Bounds from concavity in the depleted Kondo model on the honeycomb lattice at n = 5/8

Spin-½ electrons move on an infinite two-dimensional lattice with sites A and B in each cell. Each site i of kind B also has a localized spin ½, labelled i′. Each cell's bonds, with the far end's cell offset in brackets, are A–B, B–A(1,0), B–A(0,1). Each site has three bonds.

  H = −Σ_bonds t T_ij + Σ_sites J_K S_i·S_i′,

with T_ij = Σ_σ (c†_iσ c_jσ + h.c.), n_i = n_i↑ + n_i↓ and S_i the spin at i. Here t = 1; J_K = 0 on A; J_K = 6 on B. There are n = 5/8 electrons per site, or 5/4 per cell, and e is the ground-state energy per site. Let x = 6 be the value of J_K where it is not zero. What do energy bounds at other values of x prove about w = ⟨∂H/∂x⟩ per site, in any ground state at x = 6?

Bounds on e and w are rounded outwards (lower ones down, upper ones up), and a tiny safety margin can shift even round values. Gaps come from the printed numbers.

Here w = 0.5⟨S_i·S_i′ on B⟩, averaged over equivalent terms. The ground state at x = 6 is a trial state at any other x, so e(x) ≤ e(6) + (x − 6)w. A lower bound at a larger x therefore limits w from below, and one at a smaller x from above.

Lower bounds come from Anderson's argument. In a symmetry-averaged state equivalent terms have equal means, so one cell of H − μ Σ n_i has the same mean as any cluster operator h with the same total coefficient for each type of term. That mean is at least the lowest level of h over all particle numbers. The coefficients are optimized on the sites A00 B00 A01, and then on A00 B00 A01 B01 A10, there with T_ij and S_i·S_j allowed on further pairs, in 0.8 s a point. Sites are named by position, so B10 is site B of cell (1,0). Upper bounds are from mean-field states or strips in matrix-product states of bond dimension up to 64. The gap between the two is given relative to the energy that the upper bound gains over uncorrelated sites, filled at random so as to minimize just the on-site terms.

At x = 6, with sites numbered from 1 as listed, the coefficients on three sites, at μ = −0.6, round to
  h = −3(T_12 + T_23)/2 + 6 S_2·S_2′ + 0.6(n_1 + n_3)/2 + 0.6 n_2.
With 0, 1, 2, … electrons the lowest levels are about 0.00, −4.785, −4.787, −4.49, −4.19, −3.50, 2.40. The proved minimum gives e ≥ [−4.7867 − 0.6 × 1.25]/2 ≥ −2.769. A separate certificate, not shown, has less rounded coefficients, and its own minimum over all particle numbers gives −2.768.

At x = 12, the coefficients on three sites, at μ = −0.11, round to
  h = −3(T_12 + T_23)/2 + 12 S_2·S_2′ + 0.11(n_1 + n_3)/2 + 0.11 n_2.
The levels are about 0.00, −9.368, −9.367, −9.31, −9.26, −9.14, 0.44. The proved minimum gives e ≥ [−9.3676 − 0.11 × 1.25]/2 ≥ −4.753.

The table's other lower bounds, including all those on 5 sites, come from separate certificates that are not shown. Unless stated otherwise, what follows uses the better lower bound in each row.
x | lower bound, 3 sites | lower bound, 5 sites | upper bound | uncorrelated sites | gap
0 | −1.876 | −1.550 | – | – | –
1.5 | −1.934 | −1.611 | – | – | –
3 | −2.092 | −1.832 | −1.623 | −1.125 | 42%
4.5 | −2.378 | −2.177 | – | – | –
6 | −2.768 | −2.611 | −2.527 | −2.250 | 30%
9 | −3.715 | −3.607 | – | – | –
12 | −4.753 | −4.671 | −4.639 | −4.500 | 23%
18 | −6.918 | −6.863 | – | – | –
24 | −9.126 | −9.084 | – | – | –

The chords from x = 6 are:
  to 0: w ≤ (−2.527 + 1.550)/6 ≤ −0.162
  to 1.5: w ≤ (−2.527 + 1.611)/4.5 ≤ −0.203
  to 3: w ≤ (−2.527 + 1.832)/3 ≤ −0.231
  to 4.5: w ≤ (−2.527 + 2.177)/1.5 ≤ −0.233
  to 9: w ≥ (−3.607 + 2.527)/3 ≥ −0.360
  to 12: w ≥ (−4.671 + 2.527)/6 ≥ −0.358
  to 18: w ≥ (−6.863 + 2.527)/12 ≥ −0.362
  to 24: w ≥ (−9.084 + 2.527)/18 ≥ −0.365
So −0.358 ≤ w ≤ −0.233, from x = 12 and 4.5. The trial state has −0.331 (uncertified). With three sites the range is −0.366 to −0.145. The short chord to 9 is not the best, and over so small a step the gap 0.084 amounts to 0.028 in w.

At x = 3 the best chords go to 6 and 0: w ≥ (−2.611 + 1.623)/3 ≥ −0.330 and w ≤ (−1.623 + 1.550)/3 ≤ −0.024, against −0.261 in the trial state.
At x = 12 the best chords go to 24 and 9: w ≥ (−9.084 + 4.639)/12 ≥ −0.371 and w ≤ (−4.639 + 3.607)/3 ≤ −0.344, against −0.363 in the trial state.
Thus w falls by at least 0.014 from x = 3 to 12. Concavity also fills in the table: e(7.5) is at least the average of −2.611 and −3.607, so at least −3.109, and at most −2.527 + 1.5 × (−0.233) ≤ −2.876.